Ising dimerized zigzag chain, with J₁, J₂, J₃, J₄ and h

Each cell of an infinite dimerized zigzag chain has spins a and b, each ±1. A prime marks a spin of the previous cell. The energy is the sum over cells of w = J₁ab + J₂ab′ + J₃(aa′ + bb′) + J₄(abb′ + aa′b′) − h(a + b). Bound the least energy per cell, E₀, over all sequences, for (J₁, J₂, J₃, J₄, h) = (−1, 6, 2, 4, 2), (2, 4, 5, −6, 6) and (−1, 3, 3, −2, 5).

Write a cell (a, b) as U = ++, X = +−, Y = −+ or D = −−. A sequence is a walk v → v′ on 4 states, the last cell, and w(x) is the cost of appending x. For any function u, u(v′) − u(v) telescopes, so E₀ ≥ min [w + u(v′) − u(v)] over all steps. Any cycle's mean cost is an upper bound, and the best u reaches the minimum mean cycle.

For (−1, 6, 2, 4, 2), no step is cheaper than appending U to X, so E₀ ≥ −1 − 6 − 8 − 4 = −19. Let fₖ(v) = min [w + fₖ₋₁(v′)], with f₀ = 0, be the least cost of k steps from v.

v | w(U) | w(X) | w(Y) | w(D) | f₁ | f₂ | f₃ | f₄
U | 13 | 7 | −13 | −7 | −13 | −22 | −37 | −50
X | −19 | −1 | 11 | 9 | −19 | −32 | −41 | −56
Y | 1 | −5 | −1 | 5 | −5 | −24 | −37 | −46
D | −15 | 3 | 7 | 5 | −15 | −28 | −37 | −52

Cutting the walk into free pieces of k steps gives E₀ ≥ min fₖ/k = −19, −16, −41/3, −14. Karp's algorithm finds the cycle (UYX), which gives E₀ ≤ −37/3, leaving gaps of 26%, 14%, 5.3%, 6.6%. Gaps are relative to the full range of the energy per cell, from the minimum to the maximum mean cycle, 76/3. Take u = min [fₖ + (37/3)k] over k = 0 to 4. Then no excess Δ = w + u(v′) − u(v) + 37/3 is negative:

v | u | Δ(U) | Δ(X) | Δ(Y) | Δ(D)
U | −2/3 | 76/3 | 38/3 | 0 | 8/3
X | −22/3 | 0 | 34/3 | 92/3 | 76/3
Y | 0 | 38/3 | 0 | 34/3 | 14
D | −10/3 | 0 | 34/3 | 68/3 | 52/3

Δ vanishes along X → U → Y → X, which repeats (UYX), so E₀ = (−J₁ − J₂ − 2J₃ − 6J₄ − 2h)/3 = −37/3. No other cycle ties. A cheapest fault, …(UYX) UDUYX (UYX)…, pays 8/3 on U → D. Now vary J₂ alone. As E₀ is concave, certificates at the crossings and limits (not shown) prove the whole table.

a ground state | E₀ | range
(XY) | J₂ − 3 | J₂ ≤ −11/2
(UYX) | (−31 − J₂)/3 | −11/2 ≤ J₂ ≤ 8
(UD) | −5 − J₂ | J₂ ≥ 8

For (2, 4, 5, −6, 6), no step is cheaper than appending U to D, so E₀ ≥ 2 − 4 − 10 − 12 = −24.

v | w(U) | w(X) | w(Y) | w(D) | f₁ | f₂ | f₃ | f₄
U | −8 | 2 | 6 | 0 | −8 | −24 | −38 | −48
X | −2 | 4 | −20 | 18 | −20 | −26 | −46 | −60
Y | −6 | 4 | 4 | −2 | −6 | −26 | −40 | −50
D | −24 | −18 | 2 | 40 | −24 | −38 | −48 | −64

So E₀ ≥ min fₖ/k = −24, −19, −16, −16. Karp's algorithm finds the cycle (XYD), which gives E₀ ≤ −40/3, leaving gaps of 20%, 11%, 5.0%, 5.0%. Gaps are relative to the full range, 160/3. Take u = min [fₖ + (40/3)k] over k = 0 to 4. Then no excess Δ = w + u(v′) − u(v) + 40/3 is negative:

v | u | Δ(U) | Δ(X) | Δ(Y) | Δ(D)
U | 0 | 16/3 | 26/3 | 58/3 | 2
X | −20/3 | 18 | 52/3 | 0 | 80/3
Y | 0 | 22/3 | 32/3 | 52/3 | 0
D | −34/3 | 2/3 | 0 | 80/3 | 160/3

Δ vanishes along D → X → Y → D, which repeats (XYD), so E₀ = (6J₄ + 2h − J₁ − J₂ − 2J₃)/3 = −40/3. No other cycle ties. A cheapest fault, …(XYD) UD (XYD)…, pays 2/3 on D → U and 2 on U → D, or 8/3 in all. Now vary J₄ alone.

a ground state | E₀ | range
(XYD) | (6J₄ − 4)/3 | J₄ ≤ −16/3
(UD) | −12 | −16/3 ≤ J₄ ≤ 4/3
(UYX) | (−28 − 6J₄)/3 | J₄ ≥ 4/3

For (−1, 3, 3, −2, 5), no step is cheaper than appending U to D, so E₀ ≥ −1 − 3 − 6 − 10 = −20.

v | w(U) | w(X) | w(Y) | w(D) | f₁ | f₂ | f₃ | f₄
U | −6 | 4 | 2 | 0 | −6 | −20 | −26 | −40
X | −10 | 4 | −6 | 12 | −10 | −16 | −30 | −36
Y | −8 | 2 | 4 | 2 | −8 | −18 | −28 | −38
D | −20 | −6 | 4 | 22 | −20 | −26 | −40 | −46

So E₀ ≥ min fₖ/k = −20, −13, −40/3, −23/2. Karp's algorithm finds the cycle (UD), which gives E₀ ≤ −10, leaving gaps of 31%, 9.4%, 10%, 4.7%. Gaps are relative to the full range, 32. Take u = min [fₖ + 10k] over k = 0 to 4. Then no excess Δ = w + u(v′) − u(v) + 10 is negative:

v | u | Δ(U) | Δ(X) | Δ(Y) | Δ(D)
U | 0 | 4 | 14 | 12 | 0
X | 0 | 0 | 14 | 4 | 12
Y | 0 | 2 | 12 | 14 | 2
D | −10 | 0 | 14 | 24 | 32

Δ vanishes along D → U → D, which repeats (UD), so E₀ = J₁ − J₂ − 2J₃ = −10. No other cycle ties. A cheapest fault, …(UD) UUD (UD)…, pays 4 on U → U. Now vary h ≥ 0 alone.

a ground state | E₀ | range
(UD) | −10 | 0 ≤ h ≤ 7
(U) | 4 − 2h | h ≥ 7